Foreseeing from small pieces where a 2-RDM bound needs help: 10 electrons in 8 orbitals of thioformamide with its N–C bond stretched to 2.65 Å

Thioformamide (CH₃NS, SMILES NC=S), with its N–C bond stretched from 1.34 to 2.65 Å. It lies in the xy plane. Bond lengths in Å: C–S 1.63; N–H5 1.01. We keep 10 electrons in 8 localized RHF/6-31G* orbitals, and freeze the other 22. Filled in the mean field: 1 = σ(N–H5), 2 = σ(N–C), 3 = pz(N), 4 = πz(C–S), 5 = p(S). Empty: 6 = πz*(C–S), 7 = σ*(N–C–S), 8 = σ*(N–H5).

H = Σ h_pq E_pq + ½ Σ (pq|rs)(E_pq E_rs − δ_qr E_ps), where E_pq = a_p†a_q + b_p†b_q, and a and b annihilate up and down electrons. Our bounds are for this finite model, defined by these rounded integrals, with h_pq = h_qp, (pq|rs) = (qp|rs) = (rs|pq) and all others zero. Repulsion integrals under 12 were replaced by their mean field. All energies are in millihartree.
h11 = −3972, h22 = −3252, h33 = −3478, h44 = −2646, h55 = −2606, h66 = −2535, h77 = −3041, h88 = −2774, h12 = 2, h15 = −9, h17 = −71, h18 = −461, h25 = 48, h27 = −375, h28 = 62, h34 = −8, h36 = 79, h46 = −117, h57 = 257, h58 = 28, h78 = 60
(11|11) = 755, (11|22) = 397, (11|33) = 564, (11|44) = 142, (11|55) = 148, (11|66) = 162, (11|77) = 340, (11|88) = 669, (22|22) = 421, (22|33) = 410, (22|44) = 236, (22|55) = 220, (22|66) = 288, (22|77) = 407, (22|88) = 363, (33|33) = 639, (33|44) = 154, (33|55) = 161, (33|66) = 175, (33|77) = 360, (33|88) = 507, (44|44) = 412, (44|55) = 369, (44|66) = 397, (44|77) = 295, (44|88) = 135, (55|55) = 427, (55|66) = 334, (55|77) = 277, (55|88) = 142, (66|66) = 466, (66|77) = 360, (66|88) = 153, (77|77) = 442, (77|88) = 311, (88|88) = 665
(12|12) = 40, (13|13) = 64, (17|17) = 25, (18|18) = 154, (23|23) = 19, (25|25) = 22, (27|27) = 155, (28|28) = 25, (37|37) = 15, (38|38) = 25, (45|45) = 18, (46|46) = 115, (57|57) = 54, (67|67) = 17, (78|78) = 16
(11|12) = −41, (11|18) = 77, (11|25) = −54, (11|27) = 160, (11|28) = 23, (11|36) = −25, (11|46) = 25, (11|57) = −69, (11|58) = −14, (11|78) = −16, (22|12) = 24, (22|17) = 19, (22|18) = 66, (22|27) = 40, (22|28) = −20, (22|46) = 63, (22|57) = −72, (22|78) = −13, (33|17) = 17, (33|18) = 129, (33|25) = −53, (33|27) = 163, (33|28) = −20, (33|36) = −29, (33|46) = 26, (33|57) = −71, (33|78) = −34, (44|12) = 13, (44|25) = 35, (44|27) = −80, (44|28) = −12, (44|46) = −13, (44|57) = 25, (55|18) = 13, (55|25) = 23, (55|27) = −53, (55|46) = −49, (55|57) = 61, (66|12) = 18, (66|18) = 12, (66|25) = 46, (66|27) = −116, (66|28) = −15, (66|36) = 13, (66|46) = 71, (66|57) = −16, (77|12) = 26, (77|17) = 16, (77|18) = 67, (77|25) = 12, (77|27) = −17, (77|28) = −23, (77|46) = 72, (77|57) = −63, (88|12) = −50, (88|18) = 18, (88|25) = −48, (88|27) = 142, (88|28) = 28, (88|36) = −22, (88|46) = 22, (88|57) = −61, (88|58) = −15, (88|78) = −19
(12|17) = 29, (12|18) = 25, (13|38) = 32, (17|18) = 13, (17|27) = 14, (18|25) = −13, (18|27) = 49, (18|28) = −35, (18|57) = −17, (18|78) = −18, (23|37) = 16, (25|27) = −54, (25|46) = 18, (26|67) = −12, (27|36) = −16, (27|46) = −41, (27|78) = −21, (28|78) = 16, (46|57) = −57

We want to raise a lower bound on the energy E of the lowest singlet. In a large molecule, trying every condition would be too slow. Can small pieces of it, as in the method of increments, tell us which to add? The variational 2-RDM (two-electron reduced density matrix) lower bound, or bootstrap, is a semidefinite program. Its unknowns are the one- and two-body moments (expectation values), and it minimizes ⟨H⟩ under conditions that the true state meets. The moments that it finds, the minimizer, need not be those of any state. They can be taken real, and averaged over spin rotations and the changes of orbitals' signs that leave H unchanged. We start with the sum rules ⟨N⟩ = 10, ⟨E_pq N⟩ = 10⟨E_pq⟩ and ⟨S²⟩ = 0, and with ⟨O†O⟩ ≥ 0 for every O that removes two electrons (the P condition), adds two (Q) or moves one (G). At each step we try several further conditions, and keep the cheapest that gains at least half as much as the best.

For orbital 1, say, α1 = a1†a1, β1 = b1†b1, α1′ = 1 − α1, n1 = E11, m1 = 2 − n1, S1 is its spin, and z1 and d1 project on zero and double occupation. A configuration lists the number of electrons in each orbital. The upper bound comes from a truncated configuration-interaction (CI) trial state, here multireference CISD (up to two electrons moved from 22222000, 20222020 or 22202200), at −18487.430. Its main configurations, with their weights rounded down, are 22222000 83.9%, 20222020 7.6%, 22202200 2.9%, 22211110 1.2%, 21221020 0.46%, 02222002 0.46%. We build several such states with the help of full CI, which is affordable here, and pick one with a small error. Full CI also guides the search, by showing how much is left to gain. Numbers are computed in floating point unless they are called proved. Proved bounds are rounded outwards. Unproved energies and gains can be off by 1 in their last digit, as we round them so that they add up. Working uses the printed numbers, an expectation value given without working uses the unrounded moments, and a 0 may be a small number rounded.

We group each empty orbital with the filled one with which it has the largest exchange integral (pq|pq), which gives {1,8}, {2,7}, {3}, {4,6} and {5}. A piece is a few of these groups, with the other orbitals frozen at their mean-field occupations. P, Q and G are exact for two electrons or two holes, so the error starts with pairs of groups. We compare them with the lowest singlet of each such piece that has two to four empty orbitals.
piece | filled orbitals | largest integral that excites both | gap
{1,2,7,8} | σ(N–H5) and σ(N–C) | (18|27) = 49 | 0.765
{1,4,6,8} | σ(N–H5) and πz(C–S) | none | 0.038
{2,4,6,7} | σ(N–C) and πz(C–S) | (27|46) = −41 | 1.749
If these errors simply added, the whole bound's would be 2.552.

Step 1. P, Q and G give −18499.771, which leaves a gap of 12.341. We show a few of the moments, rounded, in units of 10⁻⁴. We mostly pick ones that differ a lot from the trial state's, or that a test below depends on.
moment | meaning | trial state | minimizer
m3 | holes in pz(N) | 101 | 848
m1n8 | holes in σ(N–H5) times electrons in σ*(N–H5) | 249 | 367
m2n8 | holes in σ(N–C) times electrons in σ*(N–H5) | 76 | 323
m3n8 | holes in pz(N) times electrons in σ*(N–H5) | 8 | 216
S3·S6 | spin correlation of pz(N) and πz*(C–S) | −68 | −579
E72 | an electron from σ(N–C) to σ*(N–C–S) | −361 | 375
E75 | an electron from p(S) to σ*(N–C–S) | 397 | −94
Against the trial state, the minimizer changes the terms of H that move no electrons by +35.70. Among the others, it saves most on moving an electron from σ(N–C) to σ*(N–C–S) (−22.05), then an electron from p(S) to σ*(N–C–S) (−9.29).
With K = n6 + n7 + n8 electrons excited, ⟨K(K − 1)⟩/⟨K⟩ would be 1 for double excitations alone. It is 1.11 in the trial state and 1.36 in the minimizer, whose excitations come in larger bunches.

To find the numbered tests, we scan thousands of simple inequalities at the minimizer, and pick a few that it breaks, favouring short ones with a large estimated gain.

(1) X = α1′ + α2′ − α8 takes integer values, so X(X − 1) ≥ 0.
⟨½X(X − 1)⟩ = ⟨α8 + α1′α2′ − α1′α8 − α2′α8⟩ = 125 + 10 − 97 − 78 = −40, which is impossible. The trial state gives 2.6.

(2) X = m1 + m3 − n8, or 4 less the electrons in σ(N–H5), pz(N) and σ*(N–H5), takes integer values, so X² ≥ X.
⟨X⟩ = ⟨m1 + m3 − n8⟩ = 214 + 848 − 251 = 811
⟨X²⟩ = ⟨m1 + m3 + n8 + 2 z1 + 2 z3 + 2 d8 + 2 m1m3 − 2 m1n8 − 2 m3n8⟩ = 214 + 848 + 251 + 2(81) + 2(20) + 2(111) + 2(57) − 2(367) − 2(216) = 685
⟨½X(X − 1)⟩ = ½(685) − ½(811) = −63, which is impossible. The trial state gives 25.5.

Erdahl's T1 condition is ⟨O†O + OO†⟩ ≥ 0 for any sum O of products of three annihilators. The three-body terms cancel. T2 is like T1, but for products of a creator followed by two annihilators. Braces limit O to some orbitals. Doublet or quartet limits O to that spin. We can ask that a few orbitals have a positive reduced density matrix, with only the electron numbers and spins that the other orbitals can complete. Its higher moments are new unknowns, shared with any other condition on those orbitals.
A condition's cost is its number of Lagrange multipliers: one for an equation or inequality, and r(r + 1)/2 for each spin block with r rows, which makes 6304 for P, Q and G. Its gain is the rise in the bound when we add it and solve again. Its gain in its piece is defined in the same way, for the piece made of its own orbitals, with the conditions kept so far that lie there.
condition | cost | gain in its piece | gain
T1 on {1,2,7,8} | 220 | 0.683 | 0.985
quartet T2 on {1,2,7,8} | 300 | 0.683 | 1.374
quartet T2 on {1,4,6,8} | 300 | 0.017 | 0.083
quartet T2 on {2,4,6,7} | 300 | 1.136 | 0.107
density matrix of {1,4,6,8} | 902 | 0.038 | 0.211
density matrix of {2,4,6,7} | 902 | 1.749 | 1.053
We keep T1 on {1,2,7,8}, and the gap falls to 11.356.

Step 2.
moment | meaning | trial state | minimizer
m3 | holes in pz(N) | 101 | 819
m3n8 | holes in pz(N) times electrons in σ*(N–H5) | 8 | 232
n7n8 | electrons in σ*(N–C–S) times electrons in σ*(N–H5) | 52 | 323
S3·S6 | spin correlation of pz(N) and πz*(C–S) | −68 | −547
E72 | an electron from σ(N–C) to σ*(N–C–S) | −361 | 260
⟨K(K − 1)⟩/⟨K⟩ is 1.39, against 1.11 in the trial state.

The negative eigenvalues of the whole T1 matrix, over spin orbitals, add up to −2671 in those units, with most weight on products of the orbitals 467 (9%), 138 (9%), 567 (6%) and 277 (6%). Those of T2 add up to −16817, led by 6†27 (2%), 7†18 (2%), 2†27 (2%) and 2†46 (2%).

(3) This tests the amplitude for moving an electron from σ(N–H5) to σ(N–C) with the T2 operators u = b7†b1a8, v = b7†b1a7 and w = b7†b2a8, writing (u,v) for ⟨u†v + vu†⟩.
(u,u) = ⟨β1β7′α8 + β1′β7α8′⟩ = ⟨α8 + β1′β7 − β1′α8 − β7α8⟩ = 119 + 41 − 77 − 86 = −3, which is already impossible
(v,v) = ⟨β1α7β7′ + β1′α7′β7⟩ = ⟨α7 − β1′α7 + β1′β7 − α7β7⟩ = 1202 − 45 + 41 − 872 = 326
(w,w) = ⟨β2β7′α8 + β2′β7α8′⟩ = ⟨α8 + β2′β7 − β2′α8 − β7α8⟩ = 119 + 936 − 47 − 86 = 922
(u,v) = ⟨a8†a7 − a8†a7β1′ − a8†a7β7⟩ = 91 − 2 − 31 = 58
(u,w) = ⟨−b2†b1β7 + b2†b1α8⟩ = −(−92) + 17 = 109
(v,w) = ⟨a8†b2†b1a7⟩ = −10
For O = 7u − v − w, (O,O) = 49(−3) + 326 + 922 − 14(58) − 14(109) + 2(−10) = −1257, which is impossible. The trial state gives 874.

(4) X = α1′ + α3′ + β3′ − α8 takes integer values, so X(X − 1) ≥ 0.
⟨½X(X − 1)⟩ = ⟨α8 + α1′α3′ + α1′β3′ − α1′α8 + α3′β3′ − α3′α8 − β3′α8⟩ = 119 + 16 + 15 − 88 + 25 − 51 − 65 = −29, which is impossible. The trial state gives 12.9.

condition | cost | gain in its piece | gain
T1 on {1,4,6,8} | 220 | 0.017 | 0.014
quartet T2 on {1,2,7,8} | 300 | 0.000 | 0.630
quartet T2 on {2,4,6,7} | 300 | 1.136 | 0.066
density matrix of {1,2,7,8} | 902 | 0.082 | 1.749
density matrix of {1,4,6,8} | 902 | 0.038 | 0.125
density matrix of {2,4,6,7} | 902 | 1.749 | 1.132
T1 on {1,2,4,6,7,8} | 2695 | 0.965 | 0.576
We keep the density matrix of {1,2,7,8}, and the gap falls to 9.607.

Step 3.
moment | meaning | trial state | minimizer
m3 | holes in pz(N) | 101 | 645
m1n8 | holes in σ(N–H5) times electrons in σ*(N–H5) | 249 | 300
n6n8 | electrons in πz*(C–S) times electrons in σ*(N–H5) | 11 | 338
S3·S6 | spin correlation of pz(N) and πz*(C–S) | −68 | −427
E72 | an electron from σ(N–C) to σ*(N–C–S) | −361 | 138
⟨K(K − 1)⟩/⟨K⟩ is 1.34, against 1.11 in the trial state.

(5) This tests a diagonal element of T2 on σ(N–H5), πz*(C–S) and σ*(N–H5), with u = b6†a1a8.
(u,u) = ⟨α1β6′α8 + α1′β6α8′⟩ = ⟨α8 + α1′β6 − α1′α8 − β6α8⟩ = 111 + 40 − 80 − 96 = −25, which is impossible. The trial state gives 12.3.

T2′ extends T2 by letting each of its two squares add its own single annihilators, on any of the same orbitals, to O.
From here on, if no candidate gains much, we also try T2′ on one or two pieces of three groups, which we pick by an estimate on the whole molecule.
condition | cost | gain in its piece | gain
T1 on {2,4,6,7} | 220 | 1.136 | 0.396
quartet T2 on {1,2,7,8} | 300 | 0.000 | 0.000
T1 on {2,4,5,6,7} | 875 | 1.496 | 0.786
density matrix of {1,4,6,8} | 902 | 0.038 | 0.273
density matrix of {2,4,6,7} | 902 | 1.749 | 0.945
quartet T2 on {2,3,4,6,7} | 1275 | 0.787 | 0.397
T2′ on {1,2,5,7,8} | 10455 | 0.121 | 0.734
T2′ on {2,4,5,6,7} | 10455 | 2.898 | 1.991
The last addition has cut the gain of quartet T2 on {1,2,7,8} from 0.630 to 0.000. We keep T2′ on {2,4,5,6,7}, and the gap falls to 7.616.

Step 4.
moment | meaning | trial state | minimizer
m3 | holes in pz(N) | 101 | 639
m3m4 | holes in pz(N) times holes in πz(C–S) | 2 | 174
S3·S6 | spin correlation of pz(N) and πz*(C–S) | −68 | −417
E72 | an electron from σ(N–C) to σ*(N–C–S) | −361 | 117
E75 | an electron from p(S) to σ*(N–C–S) | 397 | 156
Against the trial state, the minimizer changes the terms of H that move no electrons by +25.98. Among the others, it saves most on moving an electron from σ(N–C) to σ*(N–C–S) (−16.98), then an electron from p(S) to σ*(N–C–S) (−5.17).
⟨K(K − 1)⟩/⟨K⟩ is 1.30, against 1.11 in the trial state.

The negative eigenvalues of T1 add up to −1292, led by 138 (9%), 148 (7%), 466 (6%) and 278 (6%). Those of T2 add up to −9427, led by 4†27 (3%), 6†18 (3%), 7†46 (2%) and 3†46 (2%).

(6) This tests a diagonal element of T2 on pz(N), πz(C–S) and πz*(C–S), with u = b3†a4a6.
(u,u) = ⟨β3′α4α6 + β3α4′α6′⟩ = ⟨α4′ − β3′α4′ + β3′α6 − α4′α6⟩ = 486 − 54 + 27 − 482 = −23, which is impossible. The trial state gives 0.4.

condition | cost | gain in its piece | gain
T1 on {2,4,5,6,7} | 875 | 0.016 | 0.173
density matrix of {1,4,6,8} | 902 | 0.038 | 0.175
density matrix of {2,4,6,7} | 902 | 1.749 | 0.380
quartet T2 on {2,3,4,6,7} | 1275 | 0.787 | 0.158
T1 on {1,2,4,6,7,8} | 2695 | 1.011 | 0.135
T2′ on {2,4,6,7} | 2928 | 1.526 | 0.000
T2′ on {1,2,3,7,8} | 10455 | 0.011 | 0.556
T2′ on {1,2,5,7,8} | 10455 | 0.121 | 0.506
We keep the density matrix of {2,4,6,7}, and the gap falls to 7.236.

Step 5.
moment | meaning | trial state | minimizer
m3 | holes in pz(N) | 101 | 563
n6n8 | electrons in πz*(C–S) times electrons in σ*(N–H5) | 11 | 320
S3·S6 | spin correlation of pz(N) and πz*(C–S) | −68 | −375
E72 | an electron from σ(N–C) to σ*(N–C–S) | −361 | 58
E21n6 | an electron from σ(N–H5) to σ(N–C), times electrons in πz*(C–S) | −14 | −90
⟨K(K − 1)⟩/⟨K⟩ is 1.29, against 1.11 in the trial state.

(7) This tests the amplitude for moving an electron from σ(N–H5) to σ(N–C) with the T2 operators u = b6†a1a8 and v = b6†a2a8.
(u,u) = ⟨α1β6′α8 + α1′β6α8′⟩ = ⟨α8 + α1′β6 − α1′α8 − β6α8⟩ = 109 + 45 − 80 − 86 = −12, which is already impossible
(v,v) = ⟨α2β6′α8 + α2′β6α8′⟩ = ⟨α8 + α2′β6 − α2′α8 − β6α8⟩ = 109 + 115 − 42 − 86 = 96
(u,v) = ⟨−a2†a1β6 + a2†a1α8⟩ = −(−25) + 12 = 37
For O = 4u − v, (O,O) = 16(−12) + 96 − 8(37) = −392, which is impossible. The trial state gives 204.

condition | cost | gain in its piece | gain
quartet T2 on {1,4,5,6,8} | 1275 | 0.017 | 0.040
quartet T2 on {2,3,4,6,7} | 1275 | 0.047 | 0.092
T2′ on {1,4,6,8} | 2928 | 0.038 | 0.028
quartet T2 on {1,2,4,6,7,8} | 4095 | 0.065 | 0.190
T2′ on {1,2,3,7,8} | 10455 | 0.011 | 0.517
T2′ on {1,2,5,7,8} | 10455 | 0.121 | 0.519
We keep T2′ on {1,2,5,7,8}, and the gap falls to 6.717.

Step 6.
moment | meaning | trial state | minimizer
m3 | holes in pz(N) | 101 | 527
m1n8 | holes in σ(N–H5) times electrons in σ*(N–H5) | 249 | 286
n6n8 | electrons in πz*(C–S) times electrons in σ*(N–H5) | 11 | 235
S3·S6 | spin correlation of pz(N) and πz*(C–S) | −68 | −348
E72 | an electron from σ(N–C) to σ*(N–C–S) | −361 | 33

The negative eigenvalues of T1 add up to −606, led by 138 (17%), 148 (10%), 566 (8%) and 378 (8%). Those of T2 add up to −5038, led by 6†18 (5%), 3†56 (3%), 4†36 (2%) and 3†36 (2%).

(8) This tests the amplitude for moving an electron from σ*(N–C–S) to σ*(N–H5) with the T2 operators u = b6†a1a8, v = b6†a2a8 and w = b6†a1a7.
(u,u) = ⟨α1β6′α8 + α1′β6α8′⟩ = ⟨α8 + α1′β6 − α1′α8 − β6α8⟩ = 106 + 22 − 77 − 61 = −10, which is already impossible
(v,v) = ⟨α2β6′α8 + α2′β6α8′⟩ = ⟨α8 + α2′β6 − α2′α8 − β6α8⟩ = 106 + 106 − 38 − 61 = 113
(w,w) = ⟨α1β6′α7 + α1′β6α7′⟩ = ⟨α7 + α1′β6 − α1′α7 − β6α7⟩ = 1150 + 22 − 31 − 179 = 962
(u,v) = ⟨−a2†a1β6 + a2†a1α8⟩ = −(−17) + 13 = 30
(u,w) = ⟨a8†a7 − a8†a7α1′ − a8†a7β6⟩ = 99 − 15 − 16 = 68
(v,w) = ⟨a2†a8†a7a1⟩ = −84
For O = 9u − 2v − w, (O,O) = 81(−10) + 4(113) + 962 − 36(30) − 18(68) + 4(−84) = −2036, which is impossible. The trial state gives 489.

condition | cost | gain in its piece | gain
T1 on {2,4,6,7} | 220 | 0.000 | 0.000
T1 on {1,2,3,7,8} | 875 | 0.010 | 0.385
T1 on {1,4,5,6,8} | 875 | 0.017 | 0.000
quartet T2 on {2,4,5,6,7} | 1275 | 0.000 | 0.000
T1 on {1,2,4,6,7,8} | 2695 | 0.072 | 0.015
T2′ on {1,2,7,8} | 2928 | 0.000 | 0.000
T2′ on {1,4,6,8} | 2928 | 0.038 | 0.024
T2′ on {1,2,3,7,8} | 10455 | 0.011 | 0.321
T2′ on {2,3,4,6,7} | 10455 | 0.215 | 0.108
T2′ on {1,2,4,6,7,8} | 30201 | 0.830 | 0.331
We keep T1 on {1,2,3,7,8}, and the gap falls to 6.332.

At two of the six steps, a condition with the largest gain in its piece also gained most in the whole. These six additions cost 23809. Leaving out each addition in turn would lose 0.000, 0.161, 1.126, 0.327, 0.506 and 0.385. So T1 on {1,2,7,8} could now be dropped. For comparison, P, Q and G would leave 7.608 with all of T1 at a cost of 15792, or 3.394 with all of T2′ at a cost of 164856.

For the conditions that we kept, the Lagrange multipliers write H as a constant plus terms with nonnegative expectation values (a sum-of-squares certificate, too long to print). Rounding them and the trial state, checking in exact arithmetic and rounding the result outwards proves −18493.763 ≤ E ≤ −18487.430.
Evaluating the certificate in the trial state shows where the remaining gap is, rounded so as to add up: 0.122 in P, 0.994 in Q, 2.788 in G, 0.261 in the density matrix of {1,2,7,8}, 1.402 in T2′ on {2,4,5,6,7}, 0.118 in the density matrix of {2,4,6,7}, 0.440 in T2′ on {1,2,5,7,8} and 0.207 in T1 on {1,2,3,7,8}. The other condition has under 0.001. Full CI gives −18489.906, so 2.476 of the gap is the trial state's own error.